CH₄⁹⁺ as an even chain of five, lowest π state: a lower bound from the local energy, built term by term

An electron moves around these fixed nuclei, with positions (x, y, z) in bohr:
  1: charge 6 at (0, 0, −0.08)
  2: charge 1 at (0, 0, 1.72)
  3: charge 1 at (0, 0, 3.52)
  4: charge 1 at (0, 0, 5.32)
  5: charge 1 at (0, 0, 7.12)
E is the lowest level that is odd in x. In atomic units, without the constant repulsion between the nuclei, H = −∇²/2 + V, where V is the sum over the nuclei of −(charge)/(distance from the nucleus). The lowest such state is χ = x times a positive function, as it has no nodes beyond those that its symmetry forces. Since ∇²χ = 0, ∇²(χf) = χΔf, where Δf = ∇²f + 2∇χ·∇f/χ.
A variational calculation with many Gaussians gives E ≈ −5.633 (computed). The task is to prove a lower bound without a basis set.

Terms that are alike share a coefficient, and are written as sums:
  Σ is over all the nuclei
  Σ_A is over nucleus 1
  Σ_B is over nucleus 2
  Σ_C is over nucleus 3
  Σ_D is over nucleus 4
  Σ_F is over nucleus 5
  Σ_K is over the pair (1, 2), 1.8 apart
  Σ_L is over the pair (2, 3), 1.8 apart
Inside a sum, a is the electron's distance from the first nucleus and b from the second. So |∇a| = 1 and Δa = 4/a, and c = ∇a·∇b is the cosine of the angle between the directions to the two nuclei. Also r² = x² + y² + z².

The local energy of φ = χ exp(−S) is
  W = Hφ/φ = V + ΔS/2 − |∇S|²/2.
For any state ψ of this symmetry, integration by parts gives ⟨ψ|H − W|ψ⟩ = ∫|∇ψ − ψ∇φ/φ|²/2 ≥ 0, so E ≥ inf W (Barta's inequality). Here S must be finite inside the region. It may have cusps, but no kink across a surface, which would add a delta function to W. W is concave in the coefficients of S, so optimizing them is a convex problem with one constraint for each configuration, and only a few constraints are active. Adding a multiple of f to S changes W at the rate Δf/2 − ∇S·∇f. It can raise the best bound by at most its coefficient times the sum of these rates, weighted by the active constraints' Lagrange multipliers. Limits are for ε → 0⁺. Where W diverges, the constraint is that its leading coefficient is not negative, and the rates are those of that coefficient. The rates use the printed coefficients. Multipliers and optimized values are only computed. The multipliers add up to 1, apart from those where W diverges, and negligible ones are left out. “Proved” means that W ≥ the bound was verified for all configurations by interval arithmetic on boxes, with 1/r as a coordinate far away, and with each pole bounded through its coefficient. Proved bounds are rounded down, and the gaps and their percentages come from the bounds and E as printed.

Start with S = α Σ_A(a) + β Σ_B(a) + γ Σ_C(a) + δ Σ_D(a) + η Σ_F(a), a product of orbitals on all the nuclei. W's poles at the nuclei must not be negative, so α ≥ 3, β ≥ 1/2, γ ≥ 1/2, δ ≥ 1/2 and η ≥ 1/2. But far away all the ∇a are parallel, so |∇S|² tends to at least 25, and the best bound is only −25/2. S needs each cusp only near its own nucleus.

Each new term comes from a scan of simple ones, with additive constants sized from the variational calculation. Every candidate in turn is added, with all the coefficients roughly optimized, and one is picked by how close its bound comes to the computed E, with a penalty for a long formula. The other candidates shown are sampled afterwards, favouring those that gain, but leaving out any that beat it or nearly tie. Pairs of the candidates shown are tried too, though some may be skipped. A pair is kept only if it looks clearly better than those tried that include the term picked and have no tiny coefficient. The search also tries dropping a term that it added earlier, or changing any additive constant in it. These tries are reported only when they are adopted.

Round 1. About 400 candidates are tried for a term ζf, including these:
  f = Σ_L((a − b)²), Δf = Σ_L(20 − 8a/b − 8b/a − 4c).
  f = ln(5 Σ_A(exp(−1.5a)) + Σ_B(exp(−1.5a)) + Σ_C(exp(−1.5a)) + Σ_D(exp(−1.5a)) + Σ_F(exp(−1.5a))).
  f = Σ_A(a²/(0.5 + a)), Δf = Σ_A(10/(0.5 + a) − 8a/(0.5 + a)² + 2a²/(0.5 + a)³).
  f = Σ_F(ln(2 + a²)), Δf = Σ_F(10/(2 + a²) − 4a²/(2 + a²)²).
With all the coefficients optimized again:
  f | best ζ | bound
  Σ_L((a − b)²) | −0.19 | −7.63
  ln(5 Σ_A(exp(−1.5a)) + Σ_B(exp(−1.5a)) + Σ_C(exp(−1.5a)) + Σ_D(exp(−1.5a)) + Σ_F(exp(−1.5a))) | −0.81 | −5.67
  Σ_A(a²/(0.5 + a)) | no gain (meaning under about 1% of what is left to gain)
  Σ_F(ln(2 + a²)) | no gain
Keep ln(5 Σ_A(exp(−1.5a)) + Σ_B(exp(−1.5a)) + Σ_C(exp(−1.5a)) + Σ_D(exp(−1.5a)) + Σ_F(exp(−1.5a))), so that S = α Σ_A(a) + β Σ_B(a) + γ Σ_C(a) + δ Σ_D(a) + η Σ_F(a) + ζ ln(5 Σ_A(exp(−1.5a)) + Σ_B(exp(−1.5a)) + Σ_C(exp(−1.5a)) + Σ_D(exp(−1.5a)) + Σ_F(exp(−1.5a))).
With ζ = −0.8, η = −0.2, δ = −0.2, γ = 0.63, β = −0.1577 and α = 1.84, E ≥ −5.673 is proved, which leaves a gap of 0.040 to the computed E.
At the optimum, the active constraints are:
  (1) (0.86, 0, 0.24), 0.92 from nucleus 1: multiplier 0.68
  (2) (0, 0, −0.46), 0.38 from nucleus 1: multiplier 0.25
  (3) (0, 0, 0.6), 0.68 from nucleus 1: multiplier 0.05
  (4) (3.1, 0, 1.3), 3.1 from nucleus 2: multiplier 0.02

Round 2. About 400 candidates are tried for a term κf, including these:
  f = Σ_L(ln(2 + (a − b)²)), Δf = Σ_L(8(a − b)/(a(2 + (a − b)²)) − 8(a − b)/(b(2 + (a − b)²)) + 4(1 − c)/(2 + (a − b)²) + 8(a − b)²(c − 1)/(2 + (a − b)²)²).
  f = Σ_F(√(2 + a²)), Δf = Σ_F(5/√(2 + a²) − a²/((2 + a²)√(2 + a²))).
  f = Σ_D(ln(0.5 + a)), Δf = Σ_D(4/(a(0.5 + a)) − 1/(0.5 + a)²).
  f = Σ_K((a − b)³), Δf = Σ_K(−12a²/b + 48a + 12b²/a − 48b − 12ac + 12bc).
  f = z/√(0.5 + r²), Δf = 3r²z/((0.5 + r²)²√(0.5 + r²)) − 7z/((0.5 + r²)√(0.5 + r²)).
One more from the sample is left out, because its weighted sum of rates is unreliable.
With all the coefficients optimized again:
  f | rates at (1), (2), (3), (4) | weighted sum | best κ | bound
  Σ_L(ln(2 + (a − b)²)) | 0.150, −0.285, −0.756, 0.527 | 0.0035 | no gain
  Σ_F(√(2 + a²)) | 0.808, −2.80, 2.97, −0.196 | −0.0060 | no gain
  Σ_D(ln(0.5 + a)) | 0.125, −0.453, 0.585, −0.126 | −0.0015 | no gain
  Σ_K((a − b)³) | −6.4, 42, −7.8, 0.16 | 5.8 | 0.0030 | −5.660
  z/√(0.5 + r²) | −0.77, 4.9, −3.9, −0.021 | 0.51 | 0.051 | −5.650
Keep z/√(0.5 + r²), so that S = α Σ_A(a) + β Σ_B(a) + γ Σ_C(a) + δ Σ_D(a) + η Σ_F(a) + ζ ln(5 Σ_A(exp(−1.5a)) + Σ_B(exp(−1.5a)) + Σ_C(exp(−1.5a)) + Σ_D(exp(−1.5a)) + Σ_F(exp(−1.5a))) + κz/√(0.5 + r²).
With κ = 0.05, ζ = −0.54, η = −0.02, δ = −0.08, γ = 0.256, β = −0.016 and α = 2.205, E ≥ −5.6508 is proved, which leaves a gap of 0.018.
At the optimum, the active constraints are:
  (1) (0.83, 0, 0.21), 0.88 from nucleus 1: multiplier 0.697
  (2) (0, 0, −0.9), 0.82 from nucleus 1: multiplier 0.21
  (3) (0, 0, 0.5), 0.58 from nucleus 1: multiplier 0.05
  (4) (0, 0, −0.19), 0.11 from nucleus 1: multiplier 0.04
  (5) (0, 0, 5.8), 0.48 from nucleus 4: multiplier 0.003

Round 3. About 400 candidates are tried for a term νf, including these:
  f = ln(Σ_A(exp(−1.5a)) + Σ_B(exp(−1.5a)) + Σ_C(exp(−1.5a)) + 0.03 Σ_D(exp(−1.5a)) + Σ_F(exp(−1.5a))).
  f = ln(Σ_A(exp(−1.5a)) + Σ_B(exp(−1.5a)) + 30 Σ_C(exp(−1.5a)) + Σ_D(exp(−1.5a)) + Σ_F(exp(−1.5a))).
  f = Σ_K(ln(2 + (a − b)²)), Δf = Σ_K(8(a − b)/(a(2 + (a − b)²)) − 8(a − b)/(b(2 + (a − b)²)) + 4(1 − c)/(2 + (a − b)²) + 8(a − b)²(c − 1)/(2 + (a − b)²)²).
  f = ln(Σ(exp(−6a))), for which, with m for the sum, ∇m = Σ((−6 exp(−6a))∇a), Δm = Σ((36 − 24/a) exp(−6a)) and Δf = Δm/m − |∇m|²/m².
  f = ln(Σ(1/(0.3 + a)⁴)), for which, with m for the sum, ∇m = Σ((−4/(0.3 + a)⁵)∇a), Δm = Σ(20/(0.3 + a)⁶ − 16/(a(0.3 + a)⁵)) and Δf = Δm/m − |∇m|²/m².
  f = ln(Σ_A(exp(−1.5a)) + Σ_B(exp(−1.5a)) + 10 Σ_C(exp(−1.5a)) + Σ_D(exp(−1.5a)) + Σ_F(exp(−1.5a))).
With all the coefficients optimized again:
  f | rates at (1), (2), (3), (4), (5) | weighted sum | best ν | bound
  ln(Σ_A(exp(−1.5a)) + Σ_B(exp(−1.5a)) + Σ_C(exp(−1.5a)) + 0.03 Σ_D(exp(−1.5a)) + Σ_F(exp(−1.5a))) | 0.961, 1.22, −1.67, −20.9, −3.54 | −0.0041 | no gain
  ln(Σ_A(exp(−1.5a)) + Σ_B(exp(−1.5a)) + 30 Σ_C(exp(−1.5a)) + Σ_D(exp(−1.5a)) + Σ_F(exp(−1.5a))) | 0.63, 1.5, −2.4, −18, 1.0 | −0.083 | −0.0055 | −5.6497
  Σ_K(ln(2 + (a − b)²)) | 1.1, −1.2, 3.1, −12, −0.10 | 0.19 | 0.052 | −5.6436
  ln(Σ(exp(−6a))) | 4.35, 4.20, −2.94, −90.5, −7.52 | 0.12 | 0.0055 | −5.6498
  ln(Σ(1/(0.3 + a)⁴)) | 3.99, 4.14, 0.924, −135, −2.27 | −1.7 | −0.0028 | −5.6475
  ln(Σ_A(exp(−1.5a)) + Σ_B(exp(−1.5a)) + 10 Σ_C(exp(−1.5a)) + Σ_D(exp(−1.5a)) + Σ_F(exp(−1.5a))) | 0.869, 1.32, −1.90, −20.0, −0.368 | −0.013 | no gain
Keep Σ_K(ln(2 + (a − b)²)), so that S = α Σ_A(a) + β Σ_B(a) + γ Σ_C(a) + δ Σ_D(a) + η Σ_F(a) + ζ ln(5 Σ_A(exp(−1.5a)) + Σ_B(exp(−1.5a)) + Σ_C(exp(−1.5a)) + Σ_D(exp(−1.5a)) + Σ_F(exp(−1.5a))) + κz/√(0.5 + r²) + ν Σ_K(ln(2 + (a − b)²)).
With ν = 0.05, κ = 0.057, ζ = −0.55, η = −0.1, δ = 0.15, γ = 0.076, β = −0.0177 and α = 2.223, E ≥ −5.6438 is proved, which leaves a gap of 0.011.
At the optimum, the active constraints are:
  (1) (0.8, 0, −0.03), 0.80 from nucleus 1: multiplier 0.75
  (2) (0, 0, −1), 0.92 from nucleus 1: multiplier 0.08
  (3) (0.5, 0, 0.8), 1.0 from nuclei 1 and 2: multiplier 0.08
  (4) (0.6, 0, 0.2), 0.66 from nucleus 1: multiplier 0.07
  (5) (0, 0, −0.16), 0.080 from nucleus 1: multiplier 0.02

Round 4. About 400 candidates are tried for a term τf, including these:
  f = Σ_F(1/(2 + a²)), Δf = Σ_F(8a²/(2 + a²)³ − 10/(2 + a²)²).
  f = ln(0.2 + r²), Δf = 10/(0.2 + r²) − 4r²/(0.2 + r²)².
  f = 1/(0.5 + r²), Δf = 8r²/(0.5 + r²)³ − 10/(0.5 + r²)².
  f = Σ_K(ln(0.2 + (a − b)²)), Δf = Σ_K(8(a − b)/(a(0.2 + (a − b)²)) − 8(a − b)/(b(0.2 + (a − b)²)) + 4(1 − c)/(0.2 + (a − b)²) + 8(a − b)²(c − 1)/(0.2 + (a − b)²)²).
  f = Σ_L((a − b)⁴), Δf = Σ_L(16(a − b)³/a − 16(a − b)³/b + 24(1 − c)(a − b)²).
Two more from the sample are left out, because their weighted sums of rates are unreliable.
With all the coefficients optimized again:
  f | rates at (1), (2), (3), (4), (5) | weighted sum | best τ | bound
  Σ_F(1/(2 + a²)) | 0.000921, 0.0108, −0.0163, −0.00541, 0.0145 | 0.00016 | no gain
  ln(0.2 + r²) | −1.6, −2.5, −1.7, −0.11, 17 | −1.2 | −0.0082 | −5.6389
  1/(0.5 + r²) | 1.6, 1.8, 1.4, 0.63, −14 | 1.2 | 0.0072 | −5.6395
  Σ_K(ln(0.2 + (a − b)²)) | −0.061, −1.5, 16, 0.86, −25 | 0.67 | no gain
  Σ_L((a − b)⁴) | 2.9, −6.8, −8.4, −0.41, −12 | 0.69 | 0.0024 | −5.6425
Keep ln(0.2 + r²), so that S = α Σ_A(a) + β Σ_B(a) + γ Σ_C(a) + δ Σ_D(a) + η Σ_F(a) + ζ ln(5 Σ_A(exp(−1.5a)) + Σ_B(exp(−1.5a)) + Σ_C(exp(−1.5a)) + Σ_D(exp(−1.5a)) + Σ_F(exp(−1.5a))) + κz/√(0.5 + r²) + ν Σ_K(ln(2 + (a − b)²)) + τ ln(0.2 + r²).
With τ = −0.008, ν = 0.05, κ = 0.045, ζ = −0.56, η = −0.1, δ = 0.1, γ = 0.128, β = −0.0296 and α = 2.2232, E ≥ −5.6391 is proved, which leaves a gap of 0.0061.

In all, S = 2.2232 Σ_A(a) − 0.0296 Σ_B(a) + 0.128 Σ_C(a) + 0.1 Σ_D(a) − 0.1 Σ_F(a) − 0.56 ln(5 Σ_A(exp(−1.5a)) + Σ_B(exp(−1.5a)) + Σ_C(exp(−1.5a)) + Σ_D(exp(−1.5a)) + Σ_F(exp(−1.5a))) + 0.045z/√(0.5 + r²) + 0.05 Σ_K(ln(2 + (a − b)²)) − 0.008 ln(0.2 + r²)
gives E ≥ −5.6391. The gap is 0.11% of the binding energy, −E.